Stark shift of 2-oxetanone at 60 kV/cm

Treat 2-oxetanone (SMILES O=C1CCO1) as a rigid rotor with principal axes a, b and c, ignoring nuclear spin. Its calculated dipole (B3LYP/def2-SVPD) is 3.89 D along the a axis and 1.96 D along the b axis. With no angular momentum about the field, a state is a function of the field's direction n = (x, y, z) in the frame (a, b, c). In GHz, with its rounded rotational constants, a coupling of 0.5034 per D·kV/cm and L = −i n×∇ on the unit sphere,

H = 12.4 L_x² + 5.24 L_y² + 3.87 L_z² − 117x − 59y.

Bound its lowest eigenvalue E, and how well 60 kV/cm orients the dipole. All claims are about this model, not about experiment.

Bounds, including derived ones and any figure marked "at least", are rounded outwards (lower ones down, upper ones up), and the field term's minimum is rounded down. Gaps and percentages come from the printed bounds.

The field term alone gives E ≥ −131.035. To use the kinetic energy, take Barta's bound E ≥ min Hψ/ψ with ψ = exp(k·n). The linear part of this local energy is (9.11k_x − 117)x + (16.27k_y − 59)y, when k_z = 0, and the rest is −12.4(n×k)_x² − 5.24(n×k)_y² − 3.87(n×k)_z². Cancelling the linear part, with k ≈ (12.8, 3.63, 0), proves E ≥ −1028, worse than before. The better choice k = (2.8, 1.16, 0) has

Hψ/ψ ≈ −91.492x − 40.127y − 5.207x² + 25.14xy − 30.341y² − 57.767z².

Add 57.77(x² + y² + z² − 1), which is zero, and complete the squares:

52.56(x + 0.2391y − 0.8703)² + 24.42(y − 0.3736)² + 0.00296z² − 100.992.

Done in exact fractions, this gives E ≥ −101.00.

From above, k = (3.3, 1.4, 0) has |⟨n⟩| = coth 2|k| − 1/(2|k|) = 0.860519, with |k| = 3.58469, and energy (0.860519/3.58469)(4.555·3.3² + 8.135·1.4² − 117·3.3 − 59·1.4). Hence E ≤ −96.77.

For a convergent ladder, keep the spherical harmonics up to J, and within the rest replace the field term by its minimum, about −131.035. That lowers H and leaves only shell J + 1 coupled; higher shells lie above 3.87(J + 2)(J + 3) − 131.035. At J = 0 the coupled levels solve E = −117²/[3(−121.9 − E)] − 59²/[3(−114.8 − E)], the rest of shell 1 lies at −113.4, and the bound is the least of all these.

J | lower | Ritz (upper) | gap/|E| | time
0 | −158 | 0 | 163% | 5 ms
1 | −142 | −70 | 74% | 5 ms
2 | −120 | −90 | 31% | 6 ms
3 | −100.5 | −95.7 | 5.0% | 6 ms
4 | −97.14 | −96.81 | 0.34% | 7 ms
5 | −96.954 | −96.936 | 0.019% | 9 ms
6 | −96.94599 | −96.94529 | 0.00072% | 10 ms
7 | −96.945731 | −96.945711 | 2.1×10⁻⁵% | 10 ms
8 | −96.945725 | −96.945724 | 1.0×10⁻⁶% | 20 ms

So the exponentials miss E by 4.2% from below and 0.18% from above, and the ladder passes them at J = 3 and J = 4. Second-order perturbation theory, −(117²/9.11 + 59²/16.27)/3 = −572, is too low by at least 470. Harmonic libration about the field, with quanta 31.85 and 41.88, gives half their sum less 131.035, or −94.17, too high by at least 2.7. Taken alone, the dipole along a gives [−86.711, −86.710] and the dipole along b gives [−32.642, −32.641]; their sum is too low by at least 22.

E is concave in the field, and its slope against the relative field is −√(117² + 59²)⟨cos⟩, for the angle between dipole and field. At 59.4 and 60.6 kV/cm it is at least −95.82049 and −98.07189, against at most −96.94572 midway. So (−95.82049 + 96.94572)/0.01 ≤ √(117² + 59²)⟨cos⟩ ≤ (−96.94572 + 98.07189)/0.01, and for 2-oxetanone ⟨cos⟩ lies in [0.85872, 0.85945]. The last Ritz state has ⟨n⟩ = (0.793, 0.336, 0), uncertified, for a dipole along (0.893, 0.45, 0). The next eigenvalue of this H, 9.11 above E without a field, lies in [−59.87617, −59.87615] by the last row's matrices, which is 37.0695 to 37.0696 above it.

Gaps and ratios use the printed bounds unless stated. Intermediate decimals and uncertified values are each rounded from full precision. The comparisons with E use the table's best bounds, which are tighter than the worked exponentials'.